Certified bond orders and charges of a C₁₂H₈ dianion with one square, one pentagon and one heptagon in the Hubbard model

The neutral parent is C₁₂H₈, with the SMILES C1=CC=C2C3=CC=CC3=C2C=C1. Its 12 carbons, numbered in that order, have one π orbital each, and the 14 bonds are 1–2–…–12, 1–12, 4–10 and 5–9. The Hamiltonian is H = −t Σ hᵢⱼ + U Σ nᵢ↑nᵢ↓, where hᵢⱼ = Σσ (c†ᵢσ cⱼσ + h.c.) hops along a bond. Here t = 1 and U = 4, so energies are in units of t.

Consider the lowest state of this finite lattice model with 14 π electrons and total spin S = Sᶻ = 0, or the equal mixture if there are several. We bound its expectation values of 12 local operators X, such as h₃₄, n₂, n₄↑n₄↓ and S₃·S₄. A bond's order is ⟨hᵢⱼ⟩/2.

Bounds are rounded outwards (lower ones down, upper ones up, after a tiny safety margin that can shift even round values). Ratios and percentages come from the printed numbers.

The Hückel levels are −2.540, −1.813, −1.335, −1.324, −0.715, −0.375, 0.339, 0.584, 1.261, 1.639, 1.828 and 2.450, so 14 free electrons close a shell below a gap of 0.245. Atom by atom, the frontier orbitals are (0, 0.45, −0.15, −0.40, −0.11, 0.32, 0, −0.32, 0.11, 0.40, 0.15, −0.45) at 0.339 and (0.48, −0.14, −0.40, 0.37, −0.19, −0.07, 0.23, −0.07, −0.19, 0.37, −0.40, −0.14) at 0.584. A Lanczos vector of spin 0 over 627,264 determinants shows that the lowest singlet has ⟨H⟩ ≤ −1.8136, against −0.0803 for the best determinant found, a correlation energy of 1.7333. So that singlet's ⟨X⟩ lies between the least and greatest values over all moments that obey its ceiling on ⟨H⟩, make ⟨A†B⟩ a positive semidefinite matrix, and have ⟨A†Z⟩ = 0 for Z = Σnᵢ − 14 and the total Sᶻ and S⁺. They are also invariant under spin rotations and the symmetry (2↔12, 3↔11, 4↔10, 5↔9, 6↔8). A and B run over 1, cᵢσ, nᵢ, nᵢ↑nᵢ↓, cᵢ↑cᵢ↓ and the spins Sᵢ and the families below, together with adjoints, spin-rotated images and i ↔ j.

level | added | moments | ⟨H⟩ ≥ | room under the ceiling | room/correlation energy | seconds for all X
1 | nᵢ↓cᵢ↑ on the 12 atoms | 364 | −3.3531 | 1.5395 | 89% | 6.1
2 | Sᶻᵢcⱼ↑ + S⁻ᵢcⱼ↓ on the 14 bonds | 823 | −2.5870 | 0.7734 | 45% | 28
3 | Sᶻᵢcₖ↑ + S⁻ᵢcₖ↓ on the 18 pairs i, k two bonds apart | 1851 | −2.4045 | 0.5909 | 34% | 160
4 | stationarity conditions, ⟨[H, A†B]⟩ = 0, true of any eigenstate, for A and B of the form cᵢ↑ or nᵢ↓cᵢ↑ | 1946 | −2.4029 | 0.5893 | 34% | 200

Each end of each interval on ⟨X⟩ has its own verified certificate.

X | free electrons | level 1 | level 2 | level 3 | level 4 | symmetry-averaged trial state
h₁₂ | 1.283 | [−0.11, 1.42] | [0.26, 1.41] | [0.368, 1.376] | [0.423, 1.344] | 1.094
h₂₃ | 1.010 | [−0.15, 1.80] | [0.23, 1.63] | [0.337, 1.547] | [0.409, 1.471] | 0.877
h₃₄ | 1.499 | [−0.21, 1.78] | [0.18, 1.63] | [0.309, 1.578] | [0.377, 1.502] | 1.157
h₄₅ | 0.943 | [−0.32, 1.67] | [−0.01, 1.45] | [0.061, 1.377] | [0.135, 1.285] | 0.786
h₄,₁₀ | 0.330 | [−0.92, 1.87] | [−0.52, 1.65] | [−0.404, 1.562] | [−0.210, 1.455] | 0.336
h₃₄ − h₄,₁₀ | 1.169 | [−1.70, 2.13] | [−1.21, 1.77] | [−1.041, 1.655] | [−0.891, 1.437] | 0.821
n₂ | 1.284 | [0.69, 1.72] | [0.82, 1.55] | [0.865, 1.488] | [0.976, 1.407] | 1.222
n₃ | 1.032 | [0.70, 1.72] | [0.82, 1.54] | [0.865, 1.483] | [0.987, 1.387] | 1.117
n₂↑n₂↓ | 0.412 | [−0.01, 0.72] | [0.01, 0.56] | [0.028, 0.508] | [0.054, 0.459] | 0.279
n₄↑n₄↓ | 0.345 | [0.00, 0.70] | [0.02, 0.56] | [0.037, 0.504] | [0.064, 0.459] | 0.193
S₃·S₄ | −0.211 | [−0.72, 0.72] | [−0.61, 0.16] | [−0.575, 0.107] | [−0.556, 0.101] | −0.366
S₄·S₁₀ | −0.010 | [−0.74, 0.74] | [−0.65, 0.21] | [−0.603, 0.192] | [−0.588, 0.185] | −0.076

No level proves that bond 3–4 has a higher order than 4–10, that the interaction lowers ⟨n₄↑n₄↓⟩, that the interaction lowers ⟨S₃·S₄⟩, that atom 2 has a negative π charge or that atom 3 has a negative π charge, as in the trial state. Subtracting level 4's intervals of h₃₄ and h₄,₁₀ would give [−1.078, 1.712], 1.20 times as wide as bounding the difference itself. Stationarity narrows the intervals by 3% for S₄·S₁₀ up to 35% for n₃.

A worse trial state raises the ceiling. At level 3 the interval for h₄,₁₀ then grows like this:

ceiling raised by | room | interval | width/√room
0 | 0.5909 | [−0.404, 1.562] | 2.6
0.6 | 1.1909 | [−0.822, 1.819] | 2.4
2 | 2.5909 | [−1.411, 2.001] | 2.1
9 | 9.5909 | [−2.001, 2.001] | 1.3

From the first row to the third, the width goes as the room to the power 0.37.